Bounds on ground-state correlations in the t–J model on the plaquette ladder at n = 3/8

Spin-½ electrons move on an infinite one-dimensional lattice with sites A, B, C and D in each cell, and the operators c are projected so that no site is doubly occupied. Each cell's bonds, with the far end's cell offset in brackets, are of three types:
  α (in plaquettes): A–B, C–D, with t = 1, J = 1
  β (in plaquettes): A–C, B–D, with t = 1, J = 1
  γ (between plaquettes): B–A(1), D–C(1), with t = 0.7, J = 0.49
Each site has three bonds.

  H = Σ_bonds [−t T_ij + J(S_i·S_j − (1/4) n_i n_j)],

with T_ij = Σ_σ (c†_iσ c_jσ + h.c.), n_i = n_i↑ + n_i↓ and S_i the spin at i. There are n = 3/8 electrons per site, or 3/2 per cell, and e is the ground-state energy per site. What can be proved about ⟨S(B0)·S(A1)⟩ and ⟨n(A0) n(C0)⟩ and about other local means, in any ground state averaged over the translations and point symmetries of H? Sites are named by position, so B1 is site B of cell 1.

Bounds and proved ranges are rounded outwards (lower ends down, upper ends up), and a tiny safety margin can shift even round values. Percentages and ratios come from the printed numbers.

Averaging also over spin rotations changes none of the means bounded here. The state's expectation values (moments) have the given density, and obey four more kinds of constraint. Minimizing and maximizing a mean over all symmetric moments that do so is a semidefinite program, whose dual certifies the range.

Positivity: ⟨O†O⟩ ≥ 0 for every O on one bond, and for all linear combinations of the following. Operators are taken from windows: those of radius 0 to 2, counted in bonds, around the sites A0 B0 C0 hold 3, 7 and 11 sites. The largest supplies c_i. That of radius 1 supplies S_i; n_i; c†_i c_j; c_i c_j; ñ_i c_j; S_i c_j; S_i S_j; S_i c_l; ñ_i c_l. Here a pair i, j is a bond; l is two bonds from i; ñ_i = n_i − 2/3. Adjoints and all spin components are included. Positivity is also imposed for all O on the sites A0 B0 D0 A1. These involve 731 moments and give e ≥ −0.8051.

Energy: a ground state lies below every trial state. Uncorrelated sites, filled at random, have energy about −0.0438. A Fermi sea with one fixed spin direction on each site (a net spin of 0.19 per site) gives e ≤ −0.6094. Matrix-product states of bond dimension 16, 40 and 100 give e ≤ −0.7736, −0.7778 and −0.7786. So the moments' energy is held below −0.7786.

Stationarity: ⟨[H, O]⟩ = 0 for every number-conserving O. A search among O of low degree gave 14 independent equations with no new moments, raising the bound to −0.8049.

Stability: the state is a ground state of H − μN for some chemical potential μ, so ⟨O†[H − μN, O]⟩ ≥ 0. This is imposed for linear combinations of one-site operators from the window of radius 1. Since μ is unknown, they have to conserve N. For Hermitian O it is the sum rule ⟨[O, [H, O]]⟩ ≥ 0:
  O = n(B0) gives ⟨T(A0,B0)⟩ + ⟨T(B0,D0)⟩ + 0.7⟨T(B0,A1)⟩ ≥ 0;
  O = Sᶻ(B0) gives 0.25⟨T(A0,B0)⟩ − (2/3)⟨S(A0)·S(B0)⟩ + 0.25⟨T(B0,D0)⟩ − (2/3)⟨S(B0)·S(D0)⟩ + 0.175⟨T(B0,A1)⟩ − (49/150)⟨S(B0)·S(A1)⟩ ≥ 0.

The table has the proved ranges as constraints are added, and then as some are weakened again.
constraints | ⟨S(B0)·S(A1)⟩ | ⟨n(A0) n(C0)⟩ | seconds
single bonds and energy | −0.282 to 0.084 | 0.000 to 0.376 | <0.1
positivity and energy | −0.089 to 0.014 | 0.026 to 0.149 | 4
+ stationarity | −0.080 to 0.008 | 0.049 to 0.128 | 4
+ stability | −0.080 to 0.008 | 0.049 to 0.128 | 4
all four, with the mean-field ceiling −0.6094 | −0.178 to 0.057 | 0.001 to 0.244 | 3
no energy ceiling | −0.282 to 0.077 | 0.000 to 0.376 | 3
no energy ceiling and no stability | −0.282 to 0.094 | 0.000 to 0.376 | 2
For ⟨S(B0)·S(A1)⟩, stationarity narrows the range by 15%. With no ceiling it is 4.1 times as wide. For ⟨n(A0) n(C0)⟩, stationarity narrows the range by 36%. With no ceiling it is 4.8 times as wide.

With all constraints, the proved ranges are these, beside uncertified values.
mean | bonds apart | proved range | best trial state | mean field
⟨T(A0,C0)⟩ | 1 | 0.446 to 0.647 | 0.573 | 0.415
⟨T(A0,B0)⟩ | 1 | 0.420 to 0.618 | 0.530 | 0.522
⟨T(B0,A1)⟩ | 1 | 0.297 to 0.562 | 0.398 | 0.404
⟨T(A0,A1)⟩ | 2 | 0.073 to 0.345 | 0.174 | 0.060
⟨T(A0,D0)⟩ | 2 | 0.318 to 0.547 | 0.475 | 0.197
⟨S(B0)·S(A1)⟩ | 1 | −0.080 to 0.008 | −0.024 | 0.025
⟨S(A0)·S(C0)⟩ | 1 | −0.093 to −0.023 | −0.063 | 0.024
⟨S(A0)·S(B0)⟩ | 1 | −0.082 to −0.011 | −0.044 | 0.018
⟨S(D0)·S(A1)⟩ | 2 | −0.095 to 0.004 | −0.037 | 0.035
⟨S(A0)·S(A1)⟩ | 2 | −0.076 to 0.032 | −0.004 | 0.035
⟨S(A0)·S(D0)⟩ | 2 | −0.100 to −0.016 | −0.065 | 0.033
⟨n(A0) n(C0)⟩ | 1 | 0.049 to 0.128 | 0.084 | 0.098
⟨n(B0) n(A1)⟩ | 1 | 0.062 to 0.155 | 0.111 | 0.100
⟨n(A0) n(B0)⟩ | 1 | 0.053 to 0.132 | 0.089 | 0.073
⟨n(A0) n(D0)⟩ | 2 | 0.084 to 0.153 | 0.114 | 0.131
⟨n(D0) n(A1)⟩ | 2 | 0.085 to 0.169 | 0.125 | 0.139

The sign of the spin correlation is antiferromagnetic for ⟨S(A0)·S(C0)⟩, ⟨S(A0)·S(B0)⟩ and ⟨S(A0)·S(D0)⟩, and left open for ⟨S(B0)·S(A1)⟩, ⟨S(D0)·S(A1)⟩ and ⟨S(A0)·S(A1)⟩. The ranges exclude the mean-field value of 9 of these means. The energy itself is known to 3.6% of the 0.7348 gained over the uncorrelated sites: −0.8049 ≤ e ≤ −0.7786.